Building the Kantorovich potential of three electrons on 11 sites of a face-centred cubic lattice

A finite lattice model has three electrons, at most one per site. With coordinates in units of 1/√2, the sites are A (1,1,0), B (1,0,1), C (0,1,1), D (2,1,1), E (1,2,1), F (0,0,2), G (2,0,2), H (1,1,2), J (2,2,2), K (1,3,2), L (0,1,3). The Coulomb pair energy 36/r is rounded to w = 36, 25, 21, 18, 16 at squared distances r² = 1, 2, 3, 4, 5. The mean occupations are ρ = A 0.1, B 0.2, C 0.2, D 0.5, E 0.3, F 0.1, G 0.4, H 0.3, J 0.4, K 0.4, L 0.1. A plan is a mixture of configurations (lists of occupied sites) with these means, and V is the least mean repulsion of any plan. No quantum state with these occupations has less.

The pair energies are
   B  C  D  E  F  G  H  J  K  L
A 36 36 36 36 21 21 25 21 18 16
B    36 36 25 36 36 36 21 16 21
C       25 36 36 21 36 21 21 25
D          36 21 36 36 36 21 18
E             21 21 36 36 36 21
F                25 36 18 16 36
G                   36 25 16 21
H                      36 25 36
J                         36 21
K                            21

Given any potential u on the sites, call a configuration's repulsion minus its sum of u its net energy. If c is the lowest of the 165 net energies, averaging gives V ≥ c + Σ u_i ρ_i. Start from the potential of ρ less the one unit of charge nearest the site (its own first), rounded: u = A 46, B 53, C 47, D 61, E 61, F 40, G 48, H 67, J 57, K 41, L 40. The lowest is BEJ, with c = 82 − 53 − 61 − 57 = −89, so V ≥ −89 + 159.9 = 70.9.

If every lowest configuration has at most k electrons in a set S, but ρ(S) > k, raising u on S by δ gains δ(ρ(S) − k), until a fuller configuration ties. Each step scans many sets for an S with a large gain. It lists the configurations that are lowest, then one that ties with them soonest and its present net energy.
1. S = CDFG has ρ = 1.2 but gets none from BEJ. CGJ has 2 there, at 67 − 47 − 48 − 57 = −85, so δ = 4/2 = 2. Now u = (46, 53, 49, 63, 61, 42, 50, 67, 57, 41, 40), c = −89, V ≥ 73.3.
2. S = ABDG has ρ = 1.2 but gets 1 from BEJ, CGJ, DEL, DHK. AGJ has 2 there, at 67 − 46 − 50 − 57 = −86, so δ = 3. Now u = (49, 56, 49, 66, 61, 42, 53, 67, 57, 41, 40), c = −92, V ≥ 73.9.
3. S = BDG has ρ = 1.1 but gets 1 from AGJ, BEJ, CGJ, DEL, DHK. BDK has 2 there, at 73 − 56 − 66 − 41 = −90, so δ = 2. Now u = (49, 58, 49, 68, 61, 42, 55, 67, 57, 41, 40), c = −94, V ≥ 74.1.
4. S = EFGK has ρ = 1.2 but gets 1 from AGJ, BDK, BEJ, CGJ, DEL, DHK. DEF has 2 there, at 78 − 68 − 61 − 42 = −93, so δ = 1. Now u = (49, 58, 49, 68, 62, 43, 56, 67, 57, 42, 40), c = −95, V ≥ 74.3.

The lowest configurations can now be mixed into ρ, and such a plan attains the bound:
probability | configuration | repulsion | sum of u
0.3 | DHK | 36 + 21 + 25 = 82 | 177
0.2 | CGJ | 21 + 21 + 25 = 67 | 162
0.1 | AGJ | 21 + 21 + 25 = 67 | 162
0.1 | BDK | 36 + 16 + 21 = 73 | 168
0.1 | BEJ | 25 + 21 + 36 = 82 | 177
0.1 | DEF | 36 + 21 + 21 = 78 | 173
0.1 | EGL | 21 + 21 + 21 = 63 | 158
Hence V = 0.3·82 + 0.2·67 + 0.1·67 + 0.1·73 + 0.1·82 + 0.1·78 + 0.1·63 = 74.3, which is 40.67 below the mean field, Σ_{i<j} w_ij ρ_i ρ_j = 114.97. Relative to that 40.67, the gap was 8.4% initially, 2.5% after step 1, 0.98% after step 2 and 0.49% after step 3.